Extending a lower bound as orbitals are added: 4 electrons in 4 orbitals of fulminic acid with its N–O bond stretched to 2.15 Å

Fulminic acid (CHNO, SMILES C#[N+][O-]), with its N–O bond stretched from 1.18 to 2.15 Å. It lies along z. Bond lengths in Å: C–N 1.15. We keep 4 electrons in 4 localized RHF/6-31G orbitals, and freeze the other 18. Filled in the mean field: 1 = sp(N), 2 = πx(C–N). Empty: 3 = πx*(C–N), 4 = pz(O).

Let a_p and b_p remove an up and a down electron from orbital p, and E_pq = a_p†a_q + b_p†b_q. Then H = Σ h_pq E_pq + ½ Σ (pq|rs) (E_pq E_rs − δ_qr E_ps) is defined by these rounded integrals, with h_pq = h_qp and (pq|rs) = (qp|rs) = (rs|pq). Any others are set to zero. That can drop small repulsion integrals, apart from their mean field, which we add to h. With that and the rounding, this H is only a model of the active space. Energies are in millihartree.
h11 = −2335, h22 = −1956, h33 = −1581, h44 = −970, h14 = 209, h23 = 343
(11|11) = 748, (11|22) = 477, (11|33) = 491, (11|44) = 343, (22|22) = 522, (22|33) = 527, (22|44) = 221, (33|33) = 555, (33|44) = 222, (44|44) = 789
(12|12) = 43, (13|13) = 55, (14|14) = 40, (23|23) = 162, (24|24) = 2, (34|34) = 3
(11|14) = −95, (11|23) = −175, (22|14) = −61, (22|23) = −40, (33|14) = −66, (33|23) = −25, (44|14) = 79, (44|23) = −54
(12|13) = −46, (12|24) = −9, (12|34) = 10, (13|24) = 9, (13|34) = −12, (14|23) = 30, (24|34) = −2

We have numbered the empty orbitals roughly in order of falling occupation, from a preliminary diagonalization of the whole active space. We begin with orbitals 1 to 3, dropping every term of H that has another, and then bring back orbital 4. H, E₀, the operators and the sums over orbitals always refer to the orbitals kept so far.

E₀ is the lowest energy of this finite-basis H for 4 electrons with total spin 0. ⟨H⟩ is linear in the moments γ_pq = ⟨E_pq⟩ and Γ(pq|rs) = ⟨E_pq E_rs⟩ − δ_qr γ_ps, the spin-free one- and two-electron reduced density matrices (RDMs). As H is real, we can take the state to be real, with γ_pq = γ_qp and Γ(pq|rs) = Γ(rs|pq) = Γ(qp|sr). Minimizing ⟨H⟩ over all values of the moments that meet a chosen set of necessary conditions is a semidefinite program, and gives a lower bound (the variational 2-RDM method, or bootstrap).

Our operators are the excitations E_pq, the triplet excitations M_pq = √6 b_p†a_q, the singlet pairs S_pq = b_q a_p + b_p a_q, the triplet pairs T_pq = √6 a_q a_p, the hole pairs S† and T†, and c_p = √2 a_p and c†. The square roots only clear fractions. Averaging a state over all directions of its spin leaves γ and Γ unchanged, so we always do so, for trial states too. Then γ and Γ determine the averages of our operators' products. Normal ordering gives
⟨E_pq†E_rs⟩ = δ_pr γ_qs + Γ(qp|rs)
⟨S_pq†S_rs⟩ = Γ(pr|qs) + Γ(ps|qr)
⟨T_pq†T_rs⟩ = Γ(pr|qs) − Γ(ps|qr)
For holes, add 2δ_pq w_rs + 2δ_rs w_pq − δ_ps w_rq − δ_rq w_ps to each Γ(pq|rs), where w = δ − γ.

The N-representability conditions that we impose are:
- Sum rules, two for the number of electrons and one for the total spin: Σ γ_pp = 4, Σ_r Γ(pq|rr) = 3γ_pq and Σ_r Γ(pr|rq) = 0.
- Box bounds: 0 ≤ γ_pp ≤ 2, 0 ≤ Γ(pp|qq) ≤ 4, and any other γ is within ±1 and Γ within ±2.
- ⟨A†A⟩ ≥ 0 for each single operator A above.
- The square O†O has ⟨O†O⟩ ≥ 0 for every real combination O of the operators in a chosen basis, so that their moment matrix ⟨A†B⟩ is positive semidefinite. It has a block for each type of operator, and the constant 1 counts as type E. Complete blocks give the P (S, T), Q (S†, T†) and G (E, M) conditions. With only two holes, as at the start, Q alone would already be exact.

This H is small enough to diagonalize, so we do that first. To make a trial state, we take the main kets of the exact lowest state, and optimize and round their amplitudes. This trial state, which we don't normalize, gives an upper bound. In its kets, pq creates the singlet pair a_p†b_q† + a_q†b_p†, and pp creates a_p†b_p†.
ψ = 100|11 22⟩ − 19|11 33⟩ − 4|22 33⟩ + |11 23⟩
Its energy is U ≈ −5522.710, and its correlation energy, counted from its first ket, is 33. The orbitals hold 2.00, 1.93 and 0.07 electrons. By the gap we mean U minus the lower bound, and by a gain or loss a rise or fall of the lower bound. We also solve with complete blocks beforehand, and use that bound and E₀ to judge our progress and decide when to stop.

We start with these operators in the basis:
Complete blocks: E, M, S, T
The bound is then −5524.574.

At each step we look for single operators or small groups that would rule out the current minimizer, and shortlist them, mainly by cheap estimates that use ψ. We try each candidate by solving again, and keep the one that raises the bound most per operator. Those that we show or work through are picked afterwards: the winner, and a sample that favours large gains and violations. Choices are made before rounding, and ties or very near ties are broken arbitrarily. Gains, losses and computed bounds follow from the rounded gaps, so a very small gain or loss shows as zero. Moments, matrix entries, weights and other diagnostics are each rounded from unrounded values, so they can disagree in the last digits, or show as zero when small. Numbers are computed in floating point unless they are called proved. Proved bounds are rounded outwards, and the windows between them come from the printed numbers, as do percentages. By the minimizer we mean the optimal moments, taken near their analytic centre if they aren't unique.

The dual solution is a certificate: it writes ⟨H⟩ as the bound plus nonnegative terms, such as weighted squares. A term's slack is its value in ψ, so the slacks add up to the gap and show where the bound, or ψ, falls short. In a tight certificate, an operator's square can therefore have a large weight only if the operator nearly annihilates ψ. A certificate's split into squares isn't unique, so squares that we quote in different places can come from different splits. If a square averages to −v at the minimizer, forcing it up to zero should raise the bound by about kv²/2, where k is its stiffness. A new operator often gains more than that, since it allows other squares too. One extra solve gives the stiffness of every square: 1/k = gᵀ(∇²Φ)⁻¹g, where g is the gradient of that average with respect to the independent moments, and Φ = −μ Σ log det is the interior-point solver's barrier, summed over the blocks and scalar inequalities, at the central path's point with μ = gap/200.

Step 1. The gap is 1.864. We try 7 candidates, and show 5.
Slack in each block or other part of the certificate, leaving out any that rounds to zero: E 0.59, M 1.27.
Terms with most slack, taking at most one from each block: the square of M12 − 0.41 M13 − 0.2 M21 + … with weight 33 has 1.15; the square of E13 − 0.26 E12 − 0.12 E21 + 0.06 E31 with weight 197 has 0.50.
(a) The minimizer has Γ(12|12) = −0.011 (0.015 in ψ; coefficient 43 in ⟨H⟩, counting every term with this moment), γ11 = 1.993, γ22 = 1.927, γ33 = 0.08, Γ(11|11) = 1.988, Γ(13|13) = −0.11, Γ(22|22) = 1.922, Γ(23|23) = −0.37 and Γ(33|33) = 0.08. For O = S11† + S22† + 0.2 S33†,
⟨O†O⟩ = [4 − 4γ11 + 2Γ(11|11)] + [4 − 4γ22 + 2Γ(22|22)] + 0.04[4 − 4γ33 + 2Γ(33|33)] + 4Γ(12|12) + 0.8Γ(13|13) + 0.8Γ(23|23) = 0.004 + 0.136 + 0.154 − 0.044 − 0.088 − 0.296 = −0.134, against 0.003 in ψ.
Adding S11†, S22† and S33† would give the enlarged matrix the lowest eigenvalue −0.070, whose eigenvector's square has stiffness 940, which suggests a gain of 2.3, except that a gain can't exceed the gap. They gain 1.847.
(b) The minimizer has Γ(11|11) = 1.988 (1.997 in ψ) and Γ(13|13) = −0.107 (−0.077 in ψ; coefficient 55 in ⟨H⟩). For A = S11† and B = S33†,
⟨A†A⟩ = 4 − 4γ11 + 2Γ(11|11) = 0.003
⟨A†B⟩ = 2Γ(13|13) = −0.21, ⟨B†B⟩ = 4 − 4γ33 + 2Γ(33|33) = 3.84
So O = A + 0.06B has ⟨O†O⟩ = −0.0084, against 0.0015 in ψ.
Adding S11† and S33† would give eigenvalue −0.0090 and stiffness 11000, so we expect 0.45. They gain 0.517.
Gains from other candidates: S11† and S23† → 0.462; S11†, S23† and S33† → 0.523; S22† and S33† → 0.456.
We keep S11†, S22† and S33†. To see why S22† and S33† go together, note that S22†|11 33⟩ = S33†|11 22⟩. These kets have amplitudes −19 and 100 in ψ, so they cancel in S22† + 0.19 S33†. Its square averages to 0 in ψ, against 0.14 for S22† alone. The new certificate has S33† in the square of S22† + 0.31 S11† + 0.2 S33†, with weight 127, and its cross terms with S33† supply 102 of the coefficient 162 of Γ(23|23) in ⟨H⟩.

With 3 operators added, the gap is 0.017. We stop here, and accept this gap against the 0.017 that complete blocks would leave. We try removing each operator in turn, and drop 17 that add little. We keep these, with a gap of 0.017:
Block E: E12, E13, E21, E31
Block M: all but M11 and M33
Block S†: S11†, S22†, S33†

The sum-of-squares certificate for the conditions that we chose, rounded to rational numbers and verified in exact arithmetic, proves E₀ ≥ −5522.728.

With the trial state, we have proved −5522.728 ≤ E₀ ≤ −5522.710, a window of 0.018, or 0.055% of ψ's correlation energy. Our earlier diagonalization gave E₀ ≈ −5522.727, so the lower bound is off by 0.001 and the upper by 0.017.

Now bring back orbital 4, pz(O). That can lower E₀, so the last lower bound need not hold.

As before, we first diagonalize H, solve with complete blocks, and make a trial state:
ψ = 500|11 22⟩ − 93|11 33⟩ − 18|22 33⟩ − 14|14 23⟩ − 12|22 44⟩ − 7|13 24⟩ + 6|14 22⟩ + 4|11 23⟩ + 2|23 44⟩
Its energy is U ≈ −5525.706, and its correlation energy, counted from its first ket, is 36. The orbitals hold 1.99, 1.93, 0.07 and 0.00 electrons, each rounded separately.

With the basis that we have, the bound is −6971.

No operator in the basis acts on the new orbital yet. So for as long as box bounds account for over 30% of the gap, we try whole classes of operators that do, and keep the class that gains most per operator if it closes at least a fifth of the gap. The gap is 1445.
Terms with most slack: 311(2 + Γ(14|44)) has 622.
The off-diagonal moments that lower the minimizer's energy most, relative to ψ, are γ14 = −1 (0.02 in ψ; coefficient 418 in ⟨H⟩), Γ(11|14) = 2 (0.02 in ψ; coefficient −190 in ⟨H⟩), Γ(14|44) = −2 (0.00 in ψ; coefficient 158 in ⟨H⟩) and Γ(23|44) = 2 (0.00 in ψ; coefficient −108 in ⟨H⟩).
add | gain
E14, E24, E34 | 390
E14, E24, E34, E41, E42, E43, E44 | 1099
E41, E42, E43 | 322
M14, M24, M34 | 593
M14, M24, M34, M41, M42, M43, M44 | 1404
M41, M42, M43 | 495
S14, S24, S34, S44 | 759
S14†, S24†, S34†, S44† | 559
T14, T24, T34 | 0
T14†, T24†, T34† | 0
We keep M14, M24, M34, M41, M42, M43 and M44.

Step 1. The gap is 41.1. We try 22 candidates.
Terms with most slack: the square of M24 + 0.92 M34 − 0.31 M31 − 0.27 M21 + … with weight 30 has 14; the square of S22† + 0.36 S11† + 0.33 S33† with weight 85 has 5.
As a check, we then solve for each operator not yet in block E, with these gains: the constant → 0.0; E11 → 0.0; E14 → 0.0; E22 → 0.0; E23 → 0.0; E24 → 1.8; E32 → 0.0; E33 → 0.0; E34 → 1.2; E41 → 0.0; E42 → 5.4; E43 → 1.3; E44 → 0.0.
And for each not yet in block M: M11 → 15.4; M33 → 15.4.
And for each not yet in block S†: S12† → 0.0; S13† → 0.0; S14† → 3.9; S23† → 4.7; S24† → 0.0; S34† → 0.0; S44† → 1.7.
The best of these is also the best of our candidates. We keep M11, which flips the spin in sp(N).

Step 2. The gap is 25.74. We try 22 candidates, and show 10.
Slack by part: box bounds 0.1, single operators 1.8, E 0.1, M 22.6, S† 1.1.
(a) The minimizer has Γ(14|44) = −0.10 (0.00 in ψ; coefficient 158 in ⟨H⟩), Γ(11|44) = 0.17, Γ(14|41) = −0.05 and Γ(44|44) = 0. For O = S44 + 0.8 S14,
⟨O†O⟩ = 2Γ(44|44) + 0.64[Γ(11|44) + Γ(14|41)] + 3.2Γ(14|44) = 0.00 + 0.08 − 0.32 = −0.24, against 0.002 in ψ.
Adding S14 and S44 would give eigenvalue −0.16 and stiffness 310, so we expect 4.0. They gain 8.05.
(b) The minimizer has Γ(11|22) = 3.44 (3.85 in ψ) and γ33 = 0.16 (0.07 in ψ). For A = T13† and B = T12†,
⟨A†A⟩ = 6 − 3γ11 − 3γ33 + Γ(11|33) − Γ(13|31) = 0.13
⟨A†B⟩ = −3γ23 + Γ(11|23) − Γ(12|31) = 0.34, ⟨B†B⟩ = 6 − 3γ11 − 3γ22 + Γ(11|22) − Γ(12|21) = 0.17
So O = A − 0.9B has ⟨O†O⟩ = −0.34, against 0.007 in ψ.
Adding T12† and T13† would give eigenvalue −0.19 and stiffness 180, so we expect 3.2. They gain 1.86.
(c) The minimizer has Γ(14|23) = −0.74 (−0.08 in ψ; coefficient 60 in ⟨H⟩), Γ(14|32) = −0.12 (0.02 in ψ; coefficient 60 in ⟨H⟩), γ22 = 1.83, γ33 = 0.16, γ44 = 0.17, Γ(23|23) = −0.41 and Γ(23|32) = −0.10. For O = E14 + 0.8 E23 + 0.5 E32,
⟨O†O⟩ = [γ44 + Γ(14|41)] + 0.64[γ33 + Γ(23|32)] + 0.25[γ22 + Γ(23|32)] + 1.6Γ(14|32) + Γ(14|23) + 0.8Γ(23|23) = 0.12 + 0.04 + 0.43 − 0.19 − 0.74 − 0.33 = −0.67, against 0.19 in ψ.
Adding E14, E23 and E32 would give eigenvalue −0.35 and stiffness 100, so we expect 6.1. They gain 9.22, though none of them helps alone.
Gains from other candidates: E14, E23 and E41 → 5.82; E23 and E41 → 3.74; E43 → 3.75; S11 and S44 → 5.61; S23† → 1.93; S44† → 2.02; T24 and T34 → 1.86.
We keep S14 and S44. Since S14 takes an electron from the nearly empty pz(O), it nearly annihilates ψ, and its square averages to only 0.0039 there. The new certificate has S14 in the square of S44 + 0.57 S14, with weight 100.

Step 3. The gap is 17.69. We try 22 candidates, and show 13.
Slack by part: single operators 1.3, E 0.3, M 15.8, S 0.2, S† 0.1.
(a) The minimizer has γ44 = 0.06 (0.00 in ψ) and Γ(12|43) = −0.05 (0.00 in ψ; coefficient 20 in ⟨H⟩). For A = T14† and B = T23†,
⟨A†A⟩ = 6 − 3γ11 − 3γ44 + Γ(11|44) − Γ(14|41) = 0.00
⟨A†B⟩ = Γ(12|43) − Γ(13|42) = −0.08, ⟨B†B⟩ = 6 − 3γ22 − 3γ33 + Γ(22|33) − Γ(23|32) = 0.01
So O = A + 0.9B has ⟨O†O⟩ = −0.14, against 0.004 in ψ.
Adding T14† and T23† would give eigenvalue −0.072 and stiffness 240, so we expect 0.62. They gain 0.63.
(b) The minimizer has Γ(14|23) = −0.62 (−0.08 in ψ; coefficient 60 in ⟨H⟩), γ22 = 1.92, γ33 = 0.07, γ44 = 0.06, Γ(14|32) = −0.02, Γ(14|41) = 0.03, Γ(23|23) = −0.37 and Γ(23|32) = 0.00. For O = E14 + 0.7 E23 + 0.4 E32,
⟨O†O⟩ = [γ44 + Γ(14|41)] + 0.49[γ33 + Γ(23|32)] + 0.16[γ22 + Γ(23|32)] + 1.4Γ(14|32) + 0.8Γ(14|23) + 0.56Γ(23|23) = 0.09 + 0.03 + 0.31 − 0.03 − 0.50 − 0.21 = −0.31, against 0.11 in ψ.
Adding E14, E23 and E32 would give eigenvalue −0.18 and stiffness 310, so we expect 5.0. They gain 8.35, though none of them helps alone.
(c) The minimizer has γ11 = 1.94. For O = E23 + 0.3 E41 + 0.2 E32,
⟨O†O⟩ = [γ33 + Γ(23|32)] + 0.09[γ11 + Γ(14|41)] + 0.04[γ22 + Γ(23|32)] + 0.6Γ(14|23) + 0.4Γ(23|23) + 0.12Γ(14|32) = 0.070 + 0.177 + 0.077 − 0.372 − 0.148 − 0.002 = −0.198, against 0.14 in ψ.
Adding E23, E32 and E41 would give eigenvalue −0.17 and stiffness 350, so we expect 5.1. They gain 11.41, though none of them helps alone.
Gains from other candidates: E24 → 1.62; E34 → 1.42; E43 → 1.14; S11 → 1.41; S11, S22 and S33 → 1.93; S23 → 0.67; S14† → 0.31; S44† → 0.65; T12 and T34 → 0.63; T14 and T23 → 0.63.
We keep E23, E32 and E41.

Step 4. The gap is 6.28. We try 20 candidates.
Slack by part: single operators 0.6, E 1.1, M 4.3, S 0.2, S† 0.1.
Terms with most slack: the square of M14 − 0.09 M44 − 0.08 M41 − 0.05 M22 + … with weight 85 has 1.6; the square of E23 + 0.19 E32 + 0.08 E41 with weight 236 has 1.0.
As a check, we then solve for each operator not yet in block E, with these gains: the constant → 0.68; E11 → 0.74; E14 → 1.32; E22 → 0.70; E24 → 0.26; E33 → 0.12; E34 → 0.27; E42 → 0.00; E43 → 0.02; E44 → 0.15.
And for each not yet in block S: S11 → 1.58; S12 → 0.00; S13 → 0.00; S22 → 0.06; S23 → 0.00; S24 → 0.00; S33 → 0.00; S34 → 0.00.
And for each not yet in block S†: S12† → 0.00; S13† → 0.00; S14† → 0.21; S23† → 0.12; S24† → 0.00; S34† → 0.00; S44† → 0.36.
The best of these is also the best of our candidates. We keep S11, which takes a singlet pair from sp(N). Note that S44|22 44⟩ = S11|11 22⟩. These kets have amplitudes −12 and 500 in ψ, so they cancel in S44 + 0.024 S11. Its square averages to 0.00021 in ψ, against 0.0023 for S44 alone. The new certificate has S11 in the square of S44 + 0.41 S14 + 0.04 S11, with weight 201, and its cross terms with S11 supply 34 of the coefficient 40 of Γ(14|14) in ⟨H⟩.

Step 5. The gap is 4.70. We try 21 candidates, and show 10.
Terms with most slack: the square of M34 + 0.55 M24 − 0.25 M21 − 0.13 M12 + … with weight 45 has 1.5; the square of E23 + 0.19 E32 + 0.07 E41 with weight 242 has 0.8; the square of S44 + 0.41 S14 + 0.04 S11 with weight 201 has 0.5.
(a) The minimizer has γ44 = 0.014 (0.004 in ψ) and Γ(12|43) = −0.016 (−0.003 in ψ; coefficient 20 in ⟨H⟩). For A = T14† and B = T23†,
⟨A†A⟩ = 6 − 3γ11 − 3γ44 + Γ(11|44) − Γ(14|41) = 0
⟨A†B⟩ = Γ(12|43) − Γ(13|42) = −0.026, ⟨B†B⟩ = 6 − 3γ22 − 3γ33 + Γ(22|33) − Γ(23|32) = 0
So O = A + B has ⟨O†O⟩ = −0.052, against 0.0039 in ψ.
Adding T14† and T23† would give eigenvalue −0.026 and stiffness 1700, so we expect 0.57. They gain 0.68.
(b) The minimizer has Γ(14|32) = −0.004 (0.017 in ψ; coefficient 60 in ⟨H⟩), Γ(14|23) = −0.146 (−0.08 in ψ; coefficient 60 in ⟨H⟩), γ22 = 1.92, γ33 = 0.078, γ44 = 0.014, Γ(14|41) = 0.006, Γ(23|23) = −0.371 and Γ(23|32) = 0.004. For O = E14 + E23 + 0.3 E32,
⟨O†O⟩ = [γ44 + Γ(14|41)] + [γ33 + Γ(23|32)] + 0.09[γ22 + Γ(23|32)] + 2Γ(14|32) + 0.6Γ(14|23) + 0.6Γ(23|23) = 0.020 + 0.082 + 0.173 − 0.008 − 0.088 − 0.223 = −0.044, against 0.021 in ψ.
Adding E14 would give eigenvalue −0.038 and stiffness 1300, so we expect 0.94. It gains 1.17.
(c) The minimizer has Γ(12|31) = −0.07 (−0.01 in ψ; coefficient −92 in ⟨H⟩). For A = E13, B = E24 and C = E12,
⟨A†A⟩ = γ33 + Γ(13|31) = 0.007
⟨A†B⟩ = Γ(13|42) = 0.0097, ⟨B†B⟩ = γ44 + Γ(24|42) = 0.008
⟨A†C⟩ = γ23 + Γ(12|31) = −0.004, ⟨B†C⟩ = Γ(12|42) = 0.005, ⟨C†C⟩ = γ22 + Γ(12|21) = 0.006
So O = A − B + 0.7C has ⟨O†O⟩ = −0.014, against 0.0059 in ψ.
Adding E24 would give eigenvalue −0.0062 and stiffness 6600, so we expect 0.13. It gains 0.14.
Gains from other candidates: the constant → 0.49; E34 → 0.34; E43 → 0.07; E44 → 0.12; S22 and S33 → 0.31; S14† → 0.44; T14 and T23 → 0.68.
We keep E14, which moves an electron from pz(O) to sp(N). Since E14 takes an electron from the nearly empty pz(O), it nearly annihilates ψ, and its square averages to only 0.0051 there. The new certificate has E14 in the square of E23 + 0.2 E32 + 0.14 E14 + 0.07 E41, with weight 205, and its cross terms with E14 supply 58 of the coefficient 60 of Γ(14|32) in ⟨H⟩.

Step 6. The gap is 3.53. We try 20 candidates, and show 7.
add | lowest eigenvector of the enlarged matrix | eigenvalue −v | eigenvector's square in ψ | k | kv²/2 | gain
E11 | 0.8 E23 + 0.5 E14 + 0.2 E32 − 0.05 E11 + … | −0.0073 | 0.0076 | 11000 | 0.29 | 0.56
E22 | 0.8 E23 + 0.5 E14 + 0.2 E32 − 0.05 E22 + … | −0.0078 | 0.0078 | 9700 | 0.30 | 0.56
E34 | 0.8 E34 + 0.4 E21 + 0.4 E12 − 0.06 E13 + … | −0.022 | 0.0055 | 4100 | 1.0 | 1.33
E43 | 0.9 E12 + 0.5 E43 − 0.05 E21 − 0.03 E13 + … | −0.020 | 0.0062 | 4700 | 0.94 | 1.40
S14† | 0.7 S22† + 0.5 S11† − 0.5 S14† + 0.1 S33† | −0.0038 | 0.0017 | 16000 | 0.12 | 0.20
S44† | 0.7 S22† + 0.7 S11† + 0.2 S33† + 0.06 S44† | −0.012 | 0.0069 | 4500 | 0.32 | 0.38
T14, T23 | 0.7 T14 + 0.7 T23 | −0.024 | 0.0020 | 2100 | 0.60 | 0.55
We keep E43, which moves an electron from πx*(C–N) to pz(O). The new certificate has E43 in the square of E12 + 0.31 E43 − 0.15 E21 + 0.11 E13, with weight 148.

In tables, O combines the new operators, and perhaps some already in the basis, so that its square has a negative average at the minimizer.

Steps 7 and 8, showing only what we keep:
step | gap | add | O | ⟨O†O⟩ | in ψ | gain
7 | 2.133 | E22 | E14 + E23 + 0.24 E32 − 0.1 E22 + 0.1 E41 | −0.017 | 0.029 | 0.465
8 | 1.668 | S44† | S11† + S22† + 0.2 S33† + 0.07 S44† | −0.018 | 0.011 | 0.368

With 18 operators added, the gap is 1.300. We stop here, and accept this gap against the 0.582 that complete blocks would leave. We try removing each operator in turn, but drop none.

The sum-of-squares certificate for the conditions that we chose, rounded to rational numbers and verified in exact arithmetic, proves E₀ ≥ −5527.007. These are some of its main squares:
weight | operator | slack
219 | E23 + 0.22 E14 + 0.2 E32 + 0.06 E41 + … | 0.25
71 | M13 + 0.74 M12 + 0.2 M21 − 0.11 M24 + … | 0.13
39 | S22† + S11† + 0.23 S33† + 0.03 S44† | 0.03
39 | M11 + 0.75 M22 + 0.68 M23 + 0.37 M44 + … | 0.09
15 | M23 − 0.98 M22 + 0.7 M44 + 0.6 M14 + … | 0.20
Note that E23|11 33⟩ = E32|11 22⟩. These kets have amplitudes −93 and 500 in ψ, so they cancel in E23 + 0.19 E32. Its square averages to 0.0039 in ψ, against 0.070 for E23 alone.

With the trial state, we have proved −5527.007 ≤ E₀ ≤ −5525.705, a window of 1.302, or 3.6% of ψ's correlation energy. Our earlier diagonalization gave E₀ ≈ −5525.769, so the lower bound is off by 1.238 and the upper by 0.064.

Here is a summary, with the gaps that complete blocks would leave, alone and with the T1 and T2 conditions (⟨O†O + OO†⟩ ≥ 0 for every cubic O):
orbitals | operators kept | gap | with P, Q and G | with T1 and T2 too
3 | 14 | 0.017 | 0.017 | 0.017
4 | 32 | 1.300 | 0.582 | 0.063